Sums of squares for the gap of a 4-state chain with a matrix-product ground state

On an infinite chain with the states |0⟩, |1⟩, |2⟩, |3⟩, Ω has amplitudes ⋯A(s₁)A(s₂)⋯, where
A(0) = [[1,0], [0,1]]
A(1) = [[1,−1], [1,0]]
A(2) = [[0,0], [1,−1]]
A(3) = [[1,−1], [−1,0]]
In H = Σhᵢ, each h projects 2 adjacent sites on the kernel of their density matrix in Ω. Bound the bulk gap Δ.

All bounds are rounded outwards (lower ones down, upper ones up). The percentage width comes from the printed bounds, as does the percentage after “at least”, which is rounded down.

The entries of A(s₁)A(s₂) give the 2-site states that occur in Ω:
(1,1): |00⟩ + |01⟩ + |03⟩ + |10⟩ − |12⟩ + 2|13⟩ + |30⟩ − |32⟩ + 2|33⟩
(1,2): −|01⟩ − |03⟩ − |10⟩ − |11⟩ + |12⟩ − |13⟩ − |30⟩ − |31⟩ + |32⟩ − |33⟩
(2,1): |01⟩ + |02⟩ − |03⟩ + |10⟩ + |11⟩ + |13⟩ + |20⟩ − |22⟩ + 2|23⟩ − |30⟩ − |31⟩ − |33⟩
(2,2): |00⟩ − |02⟩ − |11⟩ − |13⟩ − |20⟩ − |21⟩ + |22⟩ − |23⟩ + |31⟩ + |33⟩
They span 4 of 16 dimensions. Products of length 1 span all 2×2 matrices and 2 sites have exactly 4 zero-energy states. So on any longer stretch those differ only by their end indices, and Ω is the infinite chain's only one. The range of h is the orthogonal complement, spanned by these orthogonal vectors (squared norms in brackets):
φ₁ = |01⟩ − |10⟩ (2)
φ₂ = |02⟩ − |20⟩ (2)
φ₃ = |03⟩ − |30⟩ (2)
φ₄ = |12⟩ − |32⟩ (2)
φ₅ = |02⟩ − |11⟩ + |20⟩ + |31⟩ (4)
φ₆ = |13⟩ − |21⟩ − |23⟩ − |33⟩ (4)
φ₇ = |01⟩ + |10⟩ + |12⟩ + |21⟩ − |23⟩ + |32⟩ (6)
φ₈ = |03⟩ + |12⟩ − |21⟩ + |23⟩ + |30⟩ + |32⟩ (6)
φ₉ = |02⟩ + |11⟩ − |13⟩ + |20⟩ − |21⟩ − |23⟩ − |31⟩ + |33⟩ (8)
φ₁₀ = 2|01⟩ + 2|03⟩ + 2|10⟩ − 3|11⟩ − 2|12⟩ − 3|13⟩ + 2|30⟩ − 3|31⟩ − 2|32⟩ − 3|33⟩ (60)
φ₁₁ = |02⟩ + |11⟩ + |13⟩ + |20⟩ + |21⟩ + 8|22⟩ + |23⟩ − |31⟩ − |33⟩ (72)
φ₁₂ = 36|00⟩ − 6|01⟩ + 4|02⟩ + 6|03⟩ − 6|10⟩ + 13|11⟩ − 5|13⟩ + 4|20⟩ + 10|21⟩ − 4|22⟩ − 2|23⟩ + 6|30⟩ + 5|31⟩ − 13|33⟩ (1980)

The transfer map E(X) = ΣA(s)XA(s)ᵀ is [[3,−2,−2,2], [0,1,0,0], [0,0,1,0], [3,−1,−1,2]] on X₁₁,X₁₂,X₂₁,X₂₂. From x(x − 1)²(x − 5) = 0 its top eigenvalue is λ = 5, with left eigenvector L = [[3,−2], [−2,2]] and right R = diag(1, 1). The next in modulus is 1, so the correlation length is 0.621.

Upper bound. Superpose, with phases zˣ = e^(ikx), the states in which site x has B in place of A, where B(0) = e₂₁, B(1) = e₂₁ − e₂₂, B(2) = 0, B(3) = e₂₁ − e₂₂ in matrix units eᵢⱼ. A term of H feels only the copies with B under it, and each φ with N ≠ 0 contributes:
φ | N = ⟨φ|BA + zAB⟩ | tr(N†LNR)/‖φ‖²
φ₁ | ze₁₁ + ze₂₁ − ze₂₂ | 3/2
φ₂ | ze₂₁ | 1
φ₃ | ze₁₁ + ze₂₁ − ze₂₂ | 3/2
φ₅ | −ze₂₁ | 1/2
φ₆ | 2ze₂₁ − 2ze₂₂ | 4
φ₇ | −ze₁₁ + ze₂₁ − ze₂₂ | 11/6
φ₈ | −ze₁₁ + ze₂₁ − ze₂₂ | 11/6
φ₉ | ze₂₁ − 2ze₂₂ | 5/4
φ₁₀ | 8ze₁₁ − 12ze₁₂ + 4ze₂₁ − 4ze₂₂ | 92/15
φ₁₁ | −3ze₂₁ + 2ze₂₂ | 13/36
φ₁₂ | 24ze₂₁ + 8ze₂₂ | 64/99
The sum 3392/165, over λ²tr(LR) = 125, is the energy per site: 0.1645 at k = 0. Less their component −2/5 along Ω, copies 0,1,2,3 sites apart overlap by 6/25, 2/25, 2/125, 2/625, and the Fourier sum of all overlaps is the squared norm per site, 11/25. So Δ ≤ 0.374. The single mode Σₓe^(ikx)(Oₓ − ⟨O⟩)Ω with O = |1⟩⟨2| and k = 0 gives 565/891. Optimizing B on 1, 2, 3, 4 sites (12, 48, 192, 768 parameters, 4 s) gives Δ ≤ 0.3651, 0.3614, 0.3613, 0.3613 at k = 0.

Lower bounds. Let εₘ be the least nonzero level of m consecutive terms with open ends. Terms more than 1 apart commute, so their products are ≥ 0, and ‖h‖ ≤ 1. Squaring the block and adding its translates, as Knabe did, then gives Δ ≥ (mεₘ − 1)/(m − 1). Gosset and Mozgunov's weights j(m + 1 − j) on the terms give (25/18)(ε₃ − 3/10) at m = 3. More flexibly, a semidefinite program makes Σᵢⱼhᵢhⱼ/(m − |i − j|) − γΣhᵢ/m + Y⊗1 − 1⊗Y ≥ 0 on the block, where Y acts on the excited states of m − 1 terms, within each class of strings that they connect. Over all translates Y cancels and only distant products are missing, so H² ≥ γH and Δ ≥ γ.
m | largest matrix | εₘ ≥ | Knabe | Gosset–Mozgunov | unknowns in Y | γ | seconds
2 | 64 | 0.4738 | none | none | 78 | 0.289 | 0.05
3 | 256 | 0.4226 | 0.1339 | 0.170 | 1830 | 0.3592 | 4

What mattered at m = 3. Each version of that inequality is limited by a worst block state (uncertified), whose products at distance 0, 1, … add up to about the best γ, in units of its energy. With Y = 0 it has 26, 51, 23% of its energy on successive terms, whereas Y forces equal shares.
version | products by distance | γ
Y = 0 | 1.000, −0.867, 0.007 | 0.139
no products beyond distance 1 | 1.000, −0.677 | 0.323
full | 1.000, −0.652, 0.011 | 0.3592

So 0.3592 ≤ Δ ≤ 0.3613, a width of 0.58% of the upper bound. The level ε₃ exceeds Δ by at least 16%. A ring of 7 sites has gap 0.361 (uncertified).